C–H stretches of chloroacetyl fluoride with 4 quanta

In chloroacetyl fluoride (SMILES O=C(F)CCl), with the dihedral Cl–C–C–O near 135°, take 2 C–H bonds that share their C atom, and no other motion. With Δrᵢ a bond's extension and Morse parameters a = (1.93, 1.95) Å⁻¹, let xᵢ = aᵢΔrᵢ ∈ ℝ, pᵢ = −i∂/∂xᵢ and yᵢ = 1 − exp(−xᵢ). Masses, angles and B3LYP/def2-SVP force constants, rounded, give in cm⁻¹

H = 67.5p₁² + 68.9p₂² − 3.54p₁p₂ + 37100y₁² + 35100y₂² + 240y₁y₂.

With eigenvalues E₀ ≤ E₁ ≤ … counted by multiplicity, enclose the cluster E₁₀ to E₁₄, in which the bonds share 4 quanta. All claims are about this model, not about experiment.

Bounds, including derived ones and the highest Ritz value, are rounded outwards (lower ones down, upper ones up), and the fraction paid for each cross term is rounded up. Percentages come from the printed numbers.

Uncoupled, the Morse levels are 3164.964(v + ½) − 67.5(v + ½)² for bond 1 and 3110.235(v + ½) − 68.9(v + ½)² for bond 2. In products of those states the cluster's diagonal energies are 14414.4 for |40⟩; 14763.2 for |31⟩; 14838.3 for |22⟩; 14639.7 for |13⟩; 14167.5 for |04⟩. Moving one quantum gives elements such as ⟨40|H|31⟩ = −59.5, ⟨31|H|22⟩ = −73.0, ⟨22|H|13⟩ = −72.9 and ⟨13|H|04⟩ = −59.2; for harmonic bonds 1 and 2 with a single quantum it would be −1.77·23.00 + 120/23.00 = −35.5, where 23.00 is the geometric mean of √(37100/67.5) and √(35100/68.9). The eigenvalues of this block are the usual local-mode estimate, and are not bounds.

To count levels, pay for each cross term out of its two squares (2|ab| ≤ a² + b²). That leaves 0.974 of the pᵢ² terms and 0.996 of the yᵢ² terms, so H is at least a sum of Morse oscillators with levels 3117.296(v + ½) − 65.745(v + ½)² for bond 1 and 3063.390(v + ½) − 67.1086(v + ½)² for bond 2. It gives E₁₀ ≥ 13968.5, which is 190 too low. But it has just 15 states with at most 4 quanta, and the lowest of the others, |05⟩, proves E₁₅ ≥ 16360.8.

That is 1461 above the highest Ritz value in those 15 products, 14899.99, so Temple's inequality, with that Ritz vector's variance, gives E₁₄ ≥ 14890.29. For the other levels it would divide by spacings inside the cluster. Lehmann's method needs only the outer gap: if (H − λ)(H − 16360.8) is negative on a j-dimensional space, then E_(15−j) > λ. The table gives the distance between Lehmann's and Ritz's bounds before rounding (but with their floating-point margins), for three levels and for the widest in the cluster, which is also given relative to the cluster's spread of 739.

quanta in the basis | functions | E₀ | E₁₀ | E₁₄ | widest | widest/spread | time
≤ 4 | 15 | 9.5×10⁻⁵ | 4.0 | 9.7 | 9.7 | 1.3% | 30 ms
≤ 6 | 28 | 1.8×10⁻⁶ | 0.78 | 0.79 | 1.8 | 0.24% | 30 ms
≤ 8 | 45 | 4.0×10⁻⁷ | 0.026 | 0.021 | 0.046 | 0.0062% | 40 ms
≤ 10 | 66 | 4.5×10⁻⁷ | 0.0015 | 0.00092 | 0.0017 | 0.00023% | 50 ms

The best enclosures are 3103.28605 ≤ E₀ ≤ 3103.28607 and the following. The last column is the Ritz state's weight on products with all quanta in one bond, uncertified.

level | enclosure | block's eigenvalue | which is | weight
E₁₀ | [14158.5398, 14158.5415] | 14159.92 | too high | 0.98
E₁₁ | [14402.4932, 14402.4947] | 14403.91 | too high | 0.97
E₁₂ | [14616.3893, 14616.3911] | 14618.14 | too high | 0.02
E₁₃ | [14740.4515, 14740.4531] | 14742.25 | too high | 0.03
E₁₄ | [14897.3248, 14897.3259] | 14898.90 | too high | 0.003

The same calculation encloses the lower clusters. The lowest 2 levels of a cluster span [87.858, 87.859] with 1 quantum, [111.55, 111.56] with 2, [175.40, 175.41] with 3 and [243.95, 243.96] with 4. So for these C–H bonds the span provably grows from 1 to 4 quanta.

Gaps and ratios use the printed bounds unless stated. Intermediate decimals and uncertified values are each rounded from full precision.